A particle in a polyomino of 19 squares

· · · · A · ·
B C D E F G H
I J K L M N O
P · Q R S · ·

A to S are unit squares. Bound the lowest eigenvalue λ of the continuum −∇² in the lettered region, with ψ = 0 on its walls. Is the five-point finite-difference eigenvalue a bound here?

Bounds are rounded outwards (lower ones down, upper ones up). Gaps and percentages come from the printed bounds.

Enlarging the region lowers λ, so the enclosing 7×4 box gives λ ≥ π²(1/49 + 1/16) ≥ 0.8182. Rounding it into a disc of the same area 19 also lowers it (Faber–Krahn), so λ ≥ 2.4048²π/19 ≥ 0.9562. Along a wall-to-wall chord of length ℓ, the kinetic energy is at least π²/ℓ² per unit probability. Summed over the axis-parallel chords through a point, 1/ℓ² is 1/49 + 1/16 = 65/784 in F and M; 1/49 + 1/9 = 58/441 in B, D, E, I, K and L; 1/16 + 1/9 = 25/144 in S; 1/9 + 1/9 = 2/9 in Q and R; 1/49 + 1/4 = 53/196 in C, G, H, J, N and O; 1/16 + 1 = 17/16 in A; and no less in P. So λ ≥ 65π²/784 ≥ 0.8182.

The inscribed 3×3 rectangle DEFKLMQRS gives λ ≤ 2π²/9 ≤ 2.194. A better trial state mixes the normalized ground states of two rectangles, each extended by zero: u₁ on DEFKLMQRS (3×3, level 2.194) and u₂ on BCDEFGHIJKLMNO (7×2, level 2.669). Where they overlap, (∫uᵢuⱼ, ∫∇uᵢ·∇uⱼ) is (0.646, 0.840) for u₁u₂. These are rounded to the safe side, and ψ = 5u₁ + 3u₂ has ∫ψ² ≥ 53.38 and ∫|∇ψ|² ≤ 104.071, so λ ≤ 1.950.

Hersch's method gives each shared edge its own number p, and adds p∫ψ² over that edge to the energy on one side and −p∫ψ² on the other, which changes nothing in total. Each square then separates into intervals with these Robin coefficients at their ends (∞ at walls), and λ is at least the lowest square's level. The table gives each interval's two coefficients and its ground state, with rounded constants and coordinates measured within the square, and adds up the exact levels, each rounded down.

square | x ends: ground state | y ends: ground state | level ≥
A | (∞, ∞): sin(πx) | (−2.89, ∞): sinh(2.87(1−y)) | 9.869 − 8.246 = 1.623
B | (∞, −1.28): sinh(0.943x) | (0.02, ∞): sin(1.58(1−y)) | −0.889 + 2.507 = 1.618
C | (1.28, −0.65): sinh(0.409x + 0.33) | (−0.33, ∞): sin(1.33(1−y)) | −0.168 + 1.761 = 1.593
D | (0.65, −0.28): sin(0.409x + 0.56) | (−0.47, ∞): sin(1.20(1−y)) | 0.167 + 1.431 = 1.598
E | (0.28, −0.08): cos(0.408x − 0.60) | (−0.47, ∞): sin(1.20(1−y)) | 0.166 + 1.431 = 1.597
F | (0.08, 0.85): cos(0.867x − 0.092) | (−0.33, 2.89): sin(0.918(1−y) + 0.31) | 0.752 + 0.842 = 1.594
G | (−0.85, 1.29): sinh(0.758(1−x) + 0.67) | (−0.14, ∞): sin(1.48(1−y)) | −0.576 + 2.179 = 1.603
H | (−1.29, ∞): sinh(0.960(1−x)) | (0.03, ∞): sin(1.59(1−y)) | −0.923 + 2.527 = 1.604
I | (∞, −0.92): sin(0.486x) | (2.89, −0.02): sin(1.17y + 0.38) | 0.236 + 1.367 = 1.603
J | (0.92, −1.19): cosh(1.22x + 0.98) | (∞, 0.33): sin(1.76y) | −1.487 + 3.085 = 1.598
K | (1.19, −0.36): sin(0.560x + 0.44) | (1.03, 0.47): cos(1.13y − 0.74) | 0.313 + 1.281 = 1.594
L | (0.36, 0.25): cos(0.760x − 0.44) | (0.65, 0.47): cos(1.01y − 0.57) | 0.577 + 1.017 = 1.594
M | (−0.25, 1.09): sin(0.664(1−x) + 0.55) | (1.07, 0.33): cos(1.08y − 0.78) | 0.440 + 1.163 = 1.603
N | (−1.09, 1.25): sinh(1.07(1−x) + 1.3) | (∞, 0.14): sin(1.66y) | −1.146 + 2.739 = 1.593
O | (−1.25, ∞): sinh(0.888(1−x)) | (∞, −0.03): sin(1.55y) | −0.789 + 2.407 = 1.618
P | (∞, ∞): sin(πx) | (∞, −2.89): sinh(2.87y) | 9.869 − 8.246 = 1.623
Q | (∞, −0.36): sin(1.30x) | (∞, −1.03): sinh(0.301y) | 1.692 − 0.091 = 1.601
R | (0.36, 0.3): cos(0.790x − 0.43) | (∞, −0.65): sin(0.990y) | 0.624 + 0.979 = 1.603
S | (−0.3, ∞): sin(1.35(1−x)) | (∞, −1.07): sinh(0.461y) | 1.829 − 0.213 = 1.616

Hence λ ≥ 1.593, set by C and N. Subdividing tightens this. Each row below uses the optimal p on its grid for the lower bound, and Rayleigh–Ritz with piecewise biquadratic functions for the upper one. Graded parts grow as 1:3:5:… from both ends.

parts per side | numbers p | functions | lower | upper | gap/upper | time
1 | 26 | 53 | 1.598 | 1.709 | 6.5% | 6 ms
2 equal | 128 | 257 | 1.636 | 1.697 | 3.6% | 10 ms
4 equal | 560 | 1121 | 1.663 | 1.692 | 1.7% | 40 ms
8 equal | 2336 | 4673 | 1.676 | 1.690 | 0.83% | 0.2 s
8 graded | 2336 | 4673 | 1.6818 | 1.6883 | 0.39% | 0.1 s
16 graded | 9536 | 19073 | 1.6861 | 1.6880 | 0.11% | 0.8 s

The certificate's 1.593 closes 87% of the gap between Faber–Krahn's 0.9562 and the upper bound 1.6880.

On a box, the five-point Laplacian always underestimates λ. On this region it gives, in floating point:

spacing | inner points | eigenvalue | verdict
1/2 | 53 | 1.7276 | too high
1/3 | 136 | 1.7185 | too high
1/4 | 257 | 1.7115 | too high
1/6 | 613 | 1.7033 | too high
1/8 | 1121 | 1.6990 | too high
1/12 | 2593 | 1.6948 | too high
1/16 | 4673 | 1.6927 | too high
1/24 | 10657 | 1.6908 | too high

So it is not a lower bound here.